Classical Heisenberg spins on the fcc lattice, with J₁, J₃, J₄, J₅ and J₆

The infinite fcc lattice consists of the integer points (x, y, z) with x + y + z even, with metric R² = x² + y² + z². Each site has a classical unit vector S in three dimensions, and H = Σ J Sᵢ·Sⱼ, counting each pair once, with couplings labelled by symmetry class.

class | R² | example | pairs per site
1 | 2 | (0,0,0) to (1,1,0) | 6
3 | 6 | (0,0,0) to (2,1,1) | 12
4 | 8 | (0,0,0) to (2,2,0) | 6
5 | 10 | (0,0,0) to (3,1,0) | 12
6 | 12 | (0,0,0) to (2,2,2) | 4

Bound the ground-state energy per site, E₀, for (J₁, J₃, J₄, J₅, J₆) = (−20, 5, −3, 6, 1), (20, 3, −12, 10, −5), (3, 1, −1, −1, 1) and (4, −4, 1, −4, −2).

Decimal bounds are rounded outwards (lower ones down, upper ones up). The field that saturates the spins is rounded up, and gaps come from the printed bounds.

The Luttinger–Tisza method relaxes |S| = 1 on every site to ⟨|S|²⟩ = 1 on average. The energy is then a quadratic form in Fourier modes, so E₀ ≥ min λ(k), where λ is Λ = ½ Σ J e^(ik·r), summed over the separations r. Here k·r = ux + vy + wz.
Λ = 2J₁(cos u cos v + cos u cos w + cos v cos w) + 4J₃(cos 2u cos v cos w + cos u cos 2v cos w + cos u cos v cos 2w) + 2J₄(cos 2u cos 2v + cos 2u cos 2w + cos 2v cos 2w) + 2J₅(cos 3u cos v + cos 3u cos w + cos u cos 3v + cos u cos 3w + cos 3v cos w + cos v cos 3w) + 4J₆ cos 2u cos 2v cos 2w

Symmetric points of the zone give:
k₁ = (0°, 0°, 0°): 6J₁ + 12J₃ + 6J₄ + 12J₅ + 4J₆
k₂ = (180°, 0°, 0°): 6J₄ + 4J₆ − 2J₁ − 4J₃ − 4J₅
k₃ = (180°, 90°, 0°): 4J₃ − 2J₁ − 2J₄ − 4J₅ − 4J₆
k₄ = (90°, 90°, 90°): 6J₄ − 4J₆

For (−20, 5, −3, 6, 1), in terms of each class's mean C = ⟨Sᵢ·Sⱼ⟩, the energy per site is E = −120C₁ + 60C₃ − 18C₄ + 72C₅ + 4C₆ ≥ −274. A squared sum of the spins a, b, c, … of a cluster is never negative, and averaging it over the cluster's symmetry images constrains these means. Brackets give the classes of its pairs. Elaborate squares can do better than simple ones, but are listed only where they match the best bound from λ.
On the centred triangle a (0,1,−1), b (−1,−1,0), c (0,0,0), d (1,0,1) [ac, bc, cd in class 1; ab, ad, bd in 3], L₁ = ⟨|a + b − 2c + d|²⟩ = 7 − 12C₁ + 6C₃ ≥ 0.
On the 5-site cluster a (0,1,−1), b (1,−1,0), c (−2,0,0), d (0,0,0), e (0,1,1) [ad, bd, de in 1; ae, cd in a further class 2, with R² = 4; ab, ac, be, ce in 3; bc in 5], L₂ = ⟨|a + b + c − d + e|²⟩ = 5 − 6C₁ + 8C₃ + 2C₅ ≥ 0.
On the rectangle a (1,−1,0), b (2,0,0), c (−1,1,0), d (0,2,0) [ab, cd in 1; ac, bd in 4; ad, bc in 5], ⟨|b + c − a − d|²⟩ = 4 − 4C₁ − 4C₄ + 4C₅, so L₃ = 1 − C₁ − C₄ + C₅ ≥ 0.
On a (0,0,0), b (1,1,0), c (3,1,0), d (0,2,0) [ab, bd in 1; ad, bc in 2; ac, cd in 5], ⟨|a − b + c + d|²⟩ = 4 − 4C₁ + 4C₅, so L₄ = 1 − C₁ + C₅ ≥ 0.
On the tetrahedron a (1,2,−1), b (2,0,0), c (−1,0,1), d (0,2,2) [ab, cd in 3; ad, bc in 5; ac, bd in 6], ⟨|a + b + c + d|²⟩ = 4 + 4C₃ + 4C₅ + 4C₆, so L₅ = 1 + C₃ + C₅ + C₆ ≥ 0. So E + 317/3 = (8/3)L₁ + 5L₂ + 18L₃ + 40L₄ + 4L₅ ≥ 0.
In floating point, λ = −2, −18, 38, −22 at the symmetric points. A numerical search suggests the line k = (q, q, q). Along it, with t = cos 2q, λ = 4t³ + 84t² + 6t − 96, which is least at t = −0.0358. The least found is −96.1073, at k = (46°, 46°, 46°). A grid of N steps along each reciprocal period misses at most B(2π/N)²/8, where B sums bounds on Λ's second derivatives in those phases. With B = 1134, the grids N = 8, 64, 8192 (refined only where needed, in interval arithmetic) have the least λ = −96, −96, −96.10732, and so prove E₀ ≥ −183.5, −97.4, −96.1075, in 0.5 s.
Coplanar spins at azimuth k·r on the site at r, with k = (46°, 46°, 46°), all at polar angle 90° (as whenever none is given), have C = (0.482550, −0.016841, 0.001218, −0.516232, −0.000043) and E ≤ −96.1072. So −96.1075 ≤ E₀ ≤ −96.1072. Relative to the size of the upper bound, the gaps were 185% (bonds), 9.9% (squares) and 0.00031% (Luttinger–Tisza, all from the grid and rounding). The lower bound used only ⟨|S|²⟩ = 1, so it holds for every mode. The uniform mode has eigenvalue −2, so at magnetization M, E ≥ −96.1075 + 94.1075M², and a field h ≥ 188.22, which adds −hM, saturates the spins.

For (20, 3, −12, 10, −5), E = 120C₁ + 36C₃ − 72C₄ + 120C₅ − 20C₆ ≥ −368.
On the regular tetrahedron a (0,0,0), b (1,1,0), c (1,0,1), d (0,1,1) [all pairs in class 1], ⟨|a + b + c + d|²⟩ = 4 + 12C₁, so L₆ = 1 + 3C₁ ≥ 0.
On the tetrahedron a (0,0,0), b (1,1,0), c (0,−1,1), d (3,0,1) [ab, ac in 1; bc, bd in 3; ad, cd in 5], ⟨|a + b + c + d|²⟩ = 4 + 4C₁ + 4C₃ + 4C₅, so L₇ = 1 + C₁ + C₃ + C₅ ≥ 0.
On the sites of L₅, ⟨|b + c − a − d|²⟩ = 4 − 4C₃ + 4C₅ − 4C₆, so L₈ = 1 − C₃ + C₅ − C₆ ≥ 0. So E + 184 = 44L₃ + 36L₆ + 56L₇ + 20L₈ + 28(1 − C₄) ≥ 0.
Here λ = 184, −184, −24, −52 at the symmetric points. The least found is −184, at k₂.
Collinear spins with k = (180°, 0°, 0°) have C = (−1/3, −1/3, 1, −1/3, 1) and E = −184. So E₀ = −184. The gaps were 100% (bonds) and 0 (squares).

For (3, 1, −1, −1, 1), E = 18C₁ + 12C₃ − 6C₄ − 12C₅ + 4C₆ ≥ −52.
On a (0,0,0), b (1,1,0), c (1,0,1), d (0,1,1), e (2,2,2) [ab, ac, ad, bc, bd, cd in 1; be, ce, de in 3; ae in 6], ⟨|a + b + c + d + 2e|²⟩ = 8 + 12C₁ + 12C₃ + 4C₆, so L₉ = 2 + 3C₁ + 3C₃ + C₆ ≥ 0.
On the tetrahedron a (2,0,0), b (0,2,0), c (−1,0,1), d (1,2,1) [bd in 1; ad, bc in 3; ab, cd in 4; ac in 5], ⟨|a − b − c + d|²⟩ = 4 − 2C₁ + 4C₃ − 4C₄ − 2C₅, so L₁₀ = 2 − C₁ + 2C₃ − 2C₄ − C₅ ≥ 0.
On the sites of L₃, ⟨|a + b − c − d|²⟩ = 4 + 4C₁ − 4C₄ − 4C₅, so L₁₁ = 1 + C₁ − C₄ − C₅ ≥ 0.
On the tetrahedron a (0,0,0), b (3,1,0), c (3,0,1), d (0,1,1) [ad, bc in 1; ab, ac, bd, cd in 5], ⟨|a − b − c + d|²⟩ = 4 + 4C₁ − 8C₅, so L₁₂ = 1 + C₁ − 2C₅ ≥ 0.
On the tetrahedron a (−1,0,−1), b (2,0,0), c (0,2,0), d (1,2,1) [cd in 1; ac, bd in 3; bc in 4; ab in 5; ad in 6], L₁₃ = ⟨|2a − b + c + d|²⟩ = 7 + 2C₁ + 2C₃ − 2C₄ − 4C₅ + 4C₆ ≥ 0. So E + 286/17 = (60/17)L₉ + (10/17)L₁₀ + (78/17)L₁₁ + (54/17)L₁₂ + (2/17)L₁₃ ≥ 0.
Here λ = 16, −8, 0, −10 at the symmetric points. A numerical search suggests the line k = (q, 0, 0). Along it, with t = cos q, λ = −16t³ + 8t² + 28t − 4, which is least at t = −0.6151. The least found is −14.4725, at k = (128°, 0°, 0°). With B = 243, the grids N = 8, 64, 8192 have the least λ = −14.1421, −14.4583, −14.47247, and so prove E₀ ≥ −32.9, −14.76, −14.4725, in 0.3 s.
Coplanar spins with k = (128°, 0°, 0°) have C = (−0.0771, −0.4911, 0.1721, 0.4326, −0.2419) and E ≤ −14.4724. So −14.4725 ≤ E₀ ≤ −14.4724. The gaps were 259% (bonds), 16% (squares) and 0.00069% (Luttinger–Tisza, all from the grid and rounding).

For (4, −4, 1, −4, −2), E = 24C₁ − 48C₃ + 6C₄ − 48C₅ − 8C₆ ≥ −134.
On (−2,0,0), (0,2,0), (1,0,1) [bc in 3; ab in 4; ac in 5], ⟨|2c − a − b|²⟩ = 6 − 4C₃ + 2C₄ − 4C₅, so L₁₄ = 3 − 2C₃ + C₄ − 2C₅ ≥ 0.
On (0,0,0), (1,1,0), (2,2,2) [ab in 1; bc in 3; ac in 6], ⟨|a + b − 2c|²⟩ = 6 + 2C₁ − 4C₃ − 4C₆, so L₁₅ = 3 + C₁ − 2C₃ − 2C₆ ≥ 0.
On (0,0,0), (3,1,0), (1,2,1) [ac, bc in 3; ab in 5], ⟨|2c − a − b|²⟩ = 6 − 8C₃ + 2C₅, so L₁₆ = 3 − 4C₃ + C₅ ≥ 0. So E + 74 = 20L₁₂ + 6L₁₄ + 4L₁₅ + 4L₁₆ + 12(1 − C₃) ≥ 0.
Here λ = −74, 22, −2, 14 at the symmetric points. The least found is −74, at k₁.
Collinear spins with k = (0°, 0°, 0°) have C = (1, 1, 1, 1, 1) and E = −74. So E₀ = −74. The gaps were 81% (bonds) and 0 (squares).